Stability against breakup of charges (−1, −2, +5, −2) of masses (2, 2, 1, 1)

Four point charges move in continuous three-dimensional space, with H = Σ pᵢ²/2mᵢ + Σᵢ<ⱼ qᵢqⱼ/rᵢⱼ and ħ = 1. Particles 1 to 4 have charges −1, −2, +5, −2 and masses 2, 2, 1, 1. E is the bottom of the spectrum, at zero total momentum. Labels such as 13 name groups of particles. Is there a bound state, and by how much?

All bounds are rounded outwards (lower ones down, upper ones up). Percentages come from the printed numbers and, except the first trial function's, are rounded down.

By the HVZ theorem the continuum starts at the lowest breakup into two fragments. A trial energy proves binding only against lower bounds on those. A fragment with no attraction counts as 0, and a pair with attraction −g/r and ν = 1/mᵢ + 1/mⱼ has −g²/(2ν). Triples are bounded below by a verified local energy (Barta) or by their pairs. Upper bounds come from Gaussians or from their own breakups. Rounded outwards:
13: g = 5, ν = 1.5, energy [−8.334, −8.333]
23: g = 10, ν = 1.5, energy [−33.334, −33.333]
34: g = 10, ν = 2, energy −25
123: [−38.397, −38.327], at least 14% below its pair 23
134: [−29.818, −29.743], at least 18% below its pair 34
234: [−47.207, −47.115], at least 41% below its pair 23

The breakups are:
fragments | their charges | energy
234 + 1 | +1, −1 | [−47.207, −47.115]
123 + 4 | +2, −2 | [−38.397, −38.327]
14 + 23 | −3, +3 | [−33.334, −33.333]
134 + 2 | +2, −2 | [−29.818, −29.743]
12 + 34 | −3, +3 | −25
13 + 24 | +4, −4 | [−8.334, −8.333]
124 + 3 | −5, +5 | 0
The lowest is 234 + 1. If the lowest breakup has oppositely charged fragments, their 1/r tail binds them. Here every breakup is of that type. So the system is bound whatever a trial function gives.

A first trial function is exp(−Σ aᵢⱼrᵢⱼ²), with a₁₃ = 0.17, a₂₃ = 11, a₃₄ = 3.9 and the rest zero. Its kinetic energy is (3/2)Σaν ≈ (3/2)(0.17 × 1.5 + 11 × 1.5 + 3.9 × 2) ≈ 36.8. Each ⟨1/r⟩ is √(8/(πΩ)), where Ω is the pair's resistance in a network of conductances aᵢⱼ: Ω₁₂ = 5.973, Ω₁₃ = 5.882, Ω₁₄ = 6.139, Ω₂₃ = 0.09091, Ω₂₄ = 0.3473, Ω₃₄ = 0.2564. The potential energy is 2 × 0.6529 − 5 × 0.6580 + 2 × 0.6441 − 10 × 5.293 + 4 × 2.708 − 10 × 3.151 ≈ −74.3. The total, about −37.5, is 21% short of −47.207.

Sums of such Gaussians, with every aᵢⱼ locally optimized as a random search adds terms, under a growing cap on their widths, give in ball arithmetic the upper bounds U. Margins are relative, and rounded down.
Gaussians | U | margin below −47.207 | below −47.115 (no proof) | seconds
1 | −39.4 | −16.6% | −16.4% | 0.02
3 | −45.9 | −2.77% | −2.58% | 0.08
8 | −47.5 | 0.620% | 0.817% | 0.2
20 | −48.034 | 1.75% | 1.95% | 0.8
60 | −48.181 | 2.06% | 2.26% | 2.4
200 | −48.194 | 2.09% | 2.29% | 13

U first passes −47.207 with eight Gaussians. The system is bound, by at least 0.987. A separate splitting of H into triples gives E ≥ −49.05, so the binding energy is at most 1.94.

In the last trial state (⟨1/r⟩ is rounded so as to raise the energy, and ⟨r⟩ is uncertified):
pairs | qᵢqⱼ | ⟨1/r⟩ | ⟨r⟩ | ⟨r⟩ of the pair alone
12 | +2 | 1.9216 | 0.773 | –
13 | −5 | 2.0829 | 0.764 | 0.450
14 | +2 | 1.6739 | 0.839 | –
23 | −10 | 6.3933 | 0.237 | 0.225
24 | +4 | 3.2653 | 0.410 | –
34 | −10 | 4.2292 | 0.363 | 0.300